Order of two Bloch levels at k = (1/2, 1/2, 0) in a body-centred tetragonal lattice with space group I4mm

A particle in the infinite continuum has H = −∇² + V, with

V = 0.2 C₁ + 0.3 C₂
C₁ = cos x cos z + cos y cos z
C₂ = cos x cos y sin 2z

The coordinates are the phases bᵢ·r of the conventional cell's reciprocal basis, so ∇² = ∂x² + ∂y² + 0.25∂z², with energies in units of ħ²b₁²/2m. Reciprocal vectors G = (h, j, l) have integer entries with h + j + l even, and |G|² = h² + j² + 0.25l².

At Bloch vector k = (1/2, 1/2, 0), sector A is even under (x, y, z) → (−y, −x, z) and (−x, −y, z). Sector B is even under (y, x, z), and odd under (−y, −x, z). Bound their lowest levels, E_A and E_B, and Δ = E_B − E_A.

Bounds are rounded outwards (lower ones down, upper ones up), and each term in a sum's upper bound is rounded up. Percentages, and bounds on Δ for this V, come from the printed numbers.

Term by term V ≥ −(0.2×2 + 0.3×1) = −0.7, and subdividing the cell proves V ≥ v = −0.61.

Sector A has symmetrized waves of kinetic energy 0.5, 0.75, 0.75, …, of which six are needed.

function | kinetic energy t | mean square
f₁ = cos(x/2 + y/2) | 0.5 | 1/2
f₂ = cos(x/2 − y/2) cos z | 0.75 | 1/4
f₃ = cos(x/2 + y/2) sin 2z | 1.5 | 1/4
f₄ = cos(3x/2 + y/2) cos z + cos(x/2 + 3y/2) cos z | 2.75 | 1/2
f₅ = cos(3x/2 − y/2) sin 2z + cos(x/2 − 3y/2) sin 2z | 3.5 | 1/2
f₆ = cos(3x/2 + 3y/2) sin 2z | 5.5 | 1/4

C₁f₁ = f₂ + (1/2) f₄
C₂f₁ = (1/4) f₃ + (1/4) f₅ + (1/4) f₆
Vf₁ = 0.2 f₂ + 0.075 f₃ + 0.1 f₄ + 0.075 f₅ + 0.075 f₆

So f₁ has energy θ = 0.5, and squared couplings (after normalization) w₂ = 0.2²/2 = 0.02, w₃ = 0.075²/2 = 0.0028125, w₄ = 0.1² = 0.01, w₅ = 0.075² = 0.005625 and w₆ = 0.075²/2 = 0.0028125. W = V − v is nonnegative with mean 0.61 in f₁, so Cauchy–Schwarz gives W ≥ |Wf₁⟩⟨Wf₁|/⟨f₁, Wf₁⟩ (Aronszajn). This rank-one term lifts the lowest level of −∇² + v from −0.11 to at least E, for any E between that and the next level, 0.14, at which Σ w/(t + v − E) ≤ 0.61²/(E + 0.11) − 0.61. At E = 0.11 the left side is 0.02/0.03 + 0.0028125/0.78 + 0.01/2.03 + 0.005625/2.78 + 0.0028125/4.78 ≤ 0.667 + 0.004 + 0.005 + 0.003 + 0.001 = 0.680 and the right is at least 1.081, so E_A ≥ 0.11. V averages 0 in f₂, so f₁ + u f₂ has energy (0.5 + 0.2 u + 0.375 u²)/(1 + 0.5 u²), and u = −0.64 gives E_A ≤ 0.44.

Sector B starts at t = 0.5, 1.5, 1.5, …, of which five are needed.

function | t | mean square
g₁ = sin(x/2 + y/2) | 0.5 | 1/2
g₂ = sin(x/2 + y/2) sin 2z | 1.5 | 1/4
g₃ = sin(3x/2 + y/2) cos z + sin(x/2 + 3y/2) cos z | 2.75 | 1/2
g₄ = sin(3x/2 − y/2) sin 2z − sin(x/2 − 3y/2) sin 2z | 3.5 | 1/2
g₅ = sin(3x/2 + 3y/2) sin 2z | 5.5 | 1/4

C₁g₁ = (1/2) g₃
C₂g₁ = −(1/4) g₂ + (1/4) g₄ + (1/4) g₅
Vg₁ = −0.075 g₂ + 0.1 g₃ + 0.075 g₄ + 0.075 g₅

Here θ = 0.5, and w₂ = 0.075²/2 = 0.0028125, w₃ = 0.1² = 0.01, w₄ = 0.075² = 0.005625 and w₅ = 0.075²/2 = 0.0028125. Now W has mean 0.61, and E = 0.484 lies between −0.11 and 0.89. The sum is 0.0028125/0.406 + 0.01/1.656 + 0.005625/2.406 + 0.0028125/4.406 ≤ 0.0070 + 0.0061 + 0.0024 + 0.0007 = 0.0162, against 0.61²/0.594 − 0.61 ≥ 0.0164, so E_B ≥ 0.484. V averages 0 in g₃, so g₁ + u g₃ has energy (0.5 + 0.2 u + 2.75 u²)/(1 + u²), and u = −0.044 gives E_B ≤ 0.496.

So far 0.044 ≤ Δ ≤ 0.386, which already puts A lower. Now let P project on a sector's n functions of least kinetic energy, listed above or not. Ritz's upper bound ignores the rest. Schur's lower bound keeps the couplings to them, but lowers V to −0.61 among them. Aronszajn's lowers W = V + 0.61 ≥ 0 to WP(PWP)⁻¹PW, and also bounds the second level, which Temple's inequality needs.

sector | n | Ritz (upper) | Schur | Aronszajn | Temple | (upper − best lower)/splitting | time
A | 1 | 0.50 | 0.08 | 0.11 | no bound | 574% | 5 ms
A | 3 | 0.436 | 0.415 | 0.416 | 0.340 | 29% | 5 ms
A | 10 | 0.4254 | 0.4217 | 0.4218 | 0.3899 | 5.3% | 6 ms
A | 24 | 0.422432 | 0.422365 | 0.422366 | 0.421128 | 0.097% | 8 ms
A | 53 | 0.42237168 | 0.42237148 | 0.42237148 | 0.42236422 | 0.00029% | 13 ms
B | 1 | 0.500 | 0.484 | 0.484 | 0.445 | 24% | 5 ms
B | 3 | 0.4972 | 0.4881 | 0.4883 | 0.4783 | 13% | 5 ms
B | 8 | 0.49091 | 0.49024 | 0.49025 | 0.48800 | 0.97% | 5 ms
B | 18 | 0.4903321 | 0.4903261 | 0.4903262 | 0.4902893 | 0.0087% | 6 ms
B | 41 | 0.49032675 | 0.49032663 | 0.49032663 | 0.49032534 | 0.00018% | 9 ms

Hence 0.06795495 ≤ Δ ≤ 0.06795527, and A is lower. Among all the levels at this k (uncertified), E_A is band 1 and E_B is band 2.

First-order perturbation theory gives Δ = 0, missing the splitting. Second order gives 0.5 − 0.02/0.25 − 0.0028125/1 − 0.01/2.25 − 0.005625/3 − 0.0028125/5 ≈ 0.4103056 for A, which is provably too low, by about 18% of |Δ|. For B it gives 0.5 − 0.0028125/1 − 0.01/2.25 − 0.005625/3 − 0.0028125/5 ≈ 0.4903056, which is provably too low, by about 0.031% of |Δ|.

With λV in place of V, the two unrounded second-order sums predict Δ ≈ 0.08 λ².

λ | predicted | certified Δ
−1 | 0.0800 | [0.0679, 0.0680]
0.25 | 0.00500 | [0.00493, 0.00494]
0.5 | 0.0200 | [0.0190, 0.0191]
1 | 0.0800 | [0.0679, 0.0680]
2 | 0.320 | [0.212, 0.213]
4 | 1.28 | [0.586, 0.587]